From density inequalities to an energy bound: U⁴⁰⁺

U⁴⁰⁺ (tellurium-like uranium) has 52 electrons and a fixed nucleus, with H = Σᵢ(−½∇ᵢ² − 92/rᵢ) + W (continuum, nonrelativistic, atomic units), where W sums 1/rᵢⱼ over 1326 pairs. A state with density ρ has kinetic energy T ≥ K∫ρ^(5/3) with K = 2.235 (Lieb–Thirring, with Frank, Hundertmark, Jex and Nam's constant), and ⟨W⟩ ≥ D(ρ) − C∫ρ^(4/3) with C = 1.68 (Lieb–Oxford), where D is the Hartree energy. Use them to bound U⁴⁰⁺'s lowest energy E.

Bounds are rounded outwards (lower ones down, upper ones up). Gaps and percentages come from the printed numbers.

The Hartree–Fock determinant [Kr] 4d¹⁰ 4f⁶ ⁷F gives E ≤ −24749. It has T = 24750 against K∫ρ^(5/3) = 18340, and a repulsion 370 below its Hartree energy against the allowance C∫ρ^(4/3) = 805 (ρ spherically averaged). So Lieb–Thirring gives away 6410, or 26% of T, and Lieb–Oxford 435.

Without W, Lieb–Thirring gives E ≥ −1.471 × 92² × 52^(1/3) ≥ −46472, where the exact shells give −92²(2/2 + 8/8 + 18/18 + 24/32) ≥ −31740. To keep W, use D(ρ) ≥ ∫Vρ − D(σ), which drops D(ρ − σ) ≥ 0. Here σ is a sum of Gaussians of charges q and radii a, with the potential V = Σq erf(r/a)/r. Then E ≥ 52μ − D(σ) + ∫min[Kρ^(5/3) − Cρ^(4/3) − (92/r − V + μ)ρ], minimized over ρ at each point. With (q, a) = (0.7, 0.0047), (4.3, 0.022), (14.6, 0.07), (32.2, 0.19) and μ = −84, E ≥ −37777. That is still 6037 below the bare shells.

Instead, apply Lieb–Thirring only to a share ε of T, just to tame the concave term, and keep the rest exact. As f(ρ) = εKρ^(5/3) − Cρ^(4/3) ≥ −C²ρ/(4εK), that costs about εT + 52C²/(4εK) = 24750ε + 16.4/ε, which suggests ε ≈ 0.026. The full bound is best at ε = 0.025, which leaves 52 electrons in h = −0.4875∇² − 92/r + V − C²/(0.1K), a shift of about 12.6. Then (q, a) = (1.2, 0.0093), (4.9, 0.036), (15.3, 0.097), (30.7, 0.27) gives D(σ) ≤ 6516.30 (the unrounded sum of self-energies near 61.8, 266, 963, 1393 and cross terms near 178, 213, 154, 818, 623, 1847) and, per electron, the lower bounds 1s² −3823.44, 2s² −715.05, 2p⁶ −693.00, 3s² −229.18, 3p⁶ −218.69, 3d¹⁰ −199.22, 4s² −102.69, 4p⁶ −97.91, 4d¹⁰ −89.17, 4f⁶ −77.68, so E ≥ −19148.30 − 6516.30 ≥ −25665.

A better line under f is a tangent to its convex envelope g, taken at the local value of σ: f(ρ) ≥ g(σ) + g′(σ)(ρ − σ). For ε = 0.035, g = f above ρ = (C/(2εK))³ = 1238, where the determinant has about 13 electrons. Now h = −0.4825∇² − 92/r + V + g′(σ), with (q, a) = (0.16, 0.0048), (1.2, 0.011), (5.1, 0.038), (15.3, 0.099), (30.4, 0.27). The tables give its terms at a few radii (adding V's parts as rounded), and then its filled levels beside the unscreened ones.

r | σ | V | g′(σ)
0.01 | 92900 | 16 + 96 + 148 + 174 + 127 = 561 | 166
0.02 | 21600 | 8 + 59 + 139 + 172 + 127 = 505 | 38.7
0.05 | 5420 | 3 + 24 + 96 + 161 + 126 = 410 | 0.881
0.1 | 1280 | 2 + 12 + 51 + 130 + 121 = 316 | −8.95
0.2 | 208 | 0.8 + 6.0 + 25.5 + 76.2 + 107.2 = 215.7 | −9.02
0.5 | 8.99 | 0.3 + 2.4 + 10.2 + 30.6 + 60.3 = 103.8 | −9.02
1 | under 0.001 | 0.2 + 1.2 + 5.1 + 15.3 + 30.4 = 52.2 | −9.02

subshell | electrons | −92²/(1.93n²) | determinant's orbital energy | level ≥
1s | 2 | −4385 | −3774 | −3723.08
2s | 2 | −1096 | −708 | −703.22
2p | 6 | −1096 | −686 | −684.02
3s | 2 | −487 | −223 | −224.65
3p | 6 | −487 | −212 | −215.13
3d | 10 | −487 | −193 | −197.15
4s | 2 | −274 | −94.1 | −99.08
4p | 6 | −274 | −89.1 | −94.58
4d | 10 | −274 | −79.9 | −86.20
4f | 6 | −274 | −68.8 | −74.80

With D(σ) ≤ 6558.33 (the unrounded sum of self-energies near 2.13, 52.2, 273, 943, 1366 and cross terms near 18.1, 24.0, 27.9, 20.3, 175, 208, 152, 830, 642, 1825) and ∫[σg′(σ) − g(σ)] ≤ 215.21, E ≥ −18744.74 − 6558.33 − 215.21 ≥ −25519. Other shares, with σ refitted, give:

ε | constant shift: E ≥ | tangent: E ≥ | gain
0.009 | −26428 | −26425 | 3
0.02 | −25701 | −25641 | 60
0.07 | −26453 | −25671 | 782
0.1 | −27256 | −25870 | 1386

Evaluating each step in the determinant splits the gap (uncertified):

step | constant, ε = 0.025 | tangent, ε = 0.035
Lieb–Oxford | 435 | 435
Lieb–Thirring on εT | 160 | 224
replacing f by a line | 310 | 102
D(ρ − σ) | 1 | 1
the rest (orbital relaxation, mesh and rounding) | 10 | 8

The pointwise, constant and tangent bounds miss the determinant by 53%, 3.7% and 3.1% of its energy. In the last, Lieb–Oxford causes 56% of the gap. The bound −25519 closes 89% of the bare shells' gap. Onsager's smearing, which needs no share of T, gives the best bound, E ≥ −25100. The pointwise, constant and tangent bounds took 0.4, 0.8 and 6 seconds, but the constant one started from the σ of Onsager's bound, which took 4.